The transverse-field Ising model on a polyhedron of 14 triangles and 2 quadrilaterals, at Γ = 1

With Pauli matrices on 11 sites, H = C − Γ Σ Xᵢ and C = Σ J ZᵢZⱼ over 25 bonds:
J = 1 on the path 1–2–…–11, 1–3, 1–6, 2–4, 2–5, 2–6, 3–7, 3–11, 4–9, 4–11, 5–8, 5–9, 6–8, 7–11, 8–10, 9–11
Bound the lowest energy E₀.

Bounds are rounded outwards (lower ones down, upper ones up), and the values g(b) are rounded down before they are summed. Errors come from the printed bounds.

C is least, −11, in 2 configurations, such as {1,4,5,7,10} down, which frustrates 2–3, 2–6, 3–11, 4–5, 6–8, 8–9, 9–11. So −11 − 11×1 = −22 ≤ E₀ ≤ −11. Give each site half of its bonds' energy, of size at most ½Σ|J|. Xᵢ anticommutes with that, so E₀ ≥ −2×√(1² + 1.5²) − √(1² + 2²) − 8×√(1² + 2.5²) ≥ −27.383. That ignores frustration. Sharing out only 0.2C, and bounding the rest by C's minimum, E₀ ≥ −0.8×11 − 2×√(1² + 0.3²) − √(1² + 0.4²) − 8×√(1² + 0.5²) ≥ −20.910.

No off-diagonal element is positive, so E₀ ≥ min Hψ/ψ over configurations, for any ψ > 0 (Barta). Take ψ = r^(C/2) with r = 0.747. If flipping site i raises C by 2bᵢ, then Hψ/ψ = Σ g(bᵢ) with g(b) = −b/2 − 0.747ᵇ, which is at least −2.733 at b = 5, −2.312 at 4, −1.917 at 3, −1.559 at 2, −1.247 at 1, −1 at 0, −0.839 at −1, −0.793 at −2, −0.9 at −3, −1.212 at −4, −1.8 at −5. The worst configuration at each value of C:
C | configurations | down spins of the worst | Hψ/ψ
−11 | 2 | {1,4,5,7,10} | g(4) + 4g(3) + 6g(1) ≥ −17.462
−9 | 48 | {1,2,4,5,7,10} | g(4) + 3g(3) + 6g(1) + g(−1) ≥ −16.384
−7 | 152 | {3,6,9,10} | 2g(5) + g(3) + 4g(1) + g(0) + 3g(−1) ≥ −15.888
−5 | 252 | {1,4,7,10} | g(5) + g(4) + 2g(3) + 2g(1) + 4g(−1) + g(−3) ≥ −15.629
−3 | 330 | {1,4,5,10} | 4g(3) + 2g(1) + 4g(−1) + g(−4) ≥ −14.73
−1 | 336 | {3,6,10} | 2g(5) + g(3) + g(1) + g(0) + 3g(−1) + 3g(−3) ≥ −14.847
1 | 278 | {1,4,7} | g(5) + g(4) + g(3) + g(1) + 3g(−1) + 4g(−3) ≥ −14.326
3 | 236 | {2,3,6} | 3g(3) + g(1) + g(0) + 2g(−1) + 3g(−3) + g(−5) ≥ −14.176
5 | 166 | {1,7,10} | g(4) + 2g(3) + 4g(−1) + 2g(−3) + 2g(−5) ≥ −14.902
7 | 112 | {2,7} | g(5) + g(4) + 3g(−1) + 5g(−3) + g(−5) ≥ −13.862
9 | 78 | {6,8} | 2g(3) + g(0) + 3g(−1) + 2g(−3) + 3g(−5) ≥ −14.551
11 | 20 | {1,7} | g(4) + g(3) + 2g(−1) + 4g(−3) + 3g(−5) ≥ −14.907
13 | 14 | {1,2} | g(3) + g(1) + 2g(−1) + 3g(−3) + g(−4) + 3g(−5) ≥ −14.154
15 | 16 | {3} | g(5) + g(−1) + g(−2) + 4g(−3) + 4g(−5) ≥ −15.165
17 | 2 | {7} | g(4) + 6g(−3) + 4g(−5) ≥ −14.912
19 | 4 | {1} | g(3) + 4g(−3) + g(−4) + 5g(−5) ≥ −15.729
25 | 2 | {} | 2g(−3) + g(−4) + 8g(−5) ≥ −17.412
So Barta's bound is E₀ ≥ −17.462.

The eigenvector certifies −14.94531 ≤ E₀ ≤ −14.94530. It has mean X ≈ 0.74, and weight ≈ 0.097 on the 2 minima of C. Optimized Barta and Rayleigh bounds, with sizes counted after symmetry, and errors from that upper end relative to the 3.9453 that it gains below −11:
  log ψ ∝ C (1 parameter): −17.458 (64%) and −14.742 (5.2%)
  a weight per bond (8 parameters): −16.407 (37%) and −14.807 (3.5%)
  + ZᵢZⱼ at distance 2 (18 parameters, 0.1 s): −15.479 (14%) and −14.927 (0.46%)
  + all ZᵢZⱼ (20 parameters): −15.416 (12%) and −14.932 (0.34%)
  + any function of each bᵢ (32 parameters, 0.2 s): −15.135 (4.8%) and −14.9409 (0.11%)
Minimizing ⟨H⟩ subject only to ⟨O†O⟩ ≥ 0 needs no enumeration. It gives −15.687 (19%; 65 moments) with O spanned by 1 and single Paulis, −15.668 (18%; 181 moments) with bond ZZ too and −15.024 (2.0%; 1410 moments, 3 s) with all bond strings.

The two simple lower bounds at other fields, each retuned, with wC shared out among the sites and the rest bounded by C's minimum:
Γ | w | anticommutation ≥ | r | Barta ≥ | E₀ ≤
0.25 | 0.05 | −13.48 | 0.574 | −12.08 | −11.23
3 | 0.65 | −40.73 | 0.8732 | −36.46 | −34.69
10 | 1 | −112.89 | 0.9541 | −111.29 | −110.57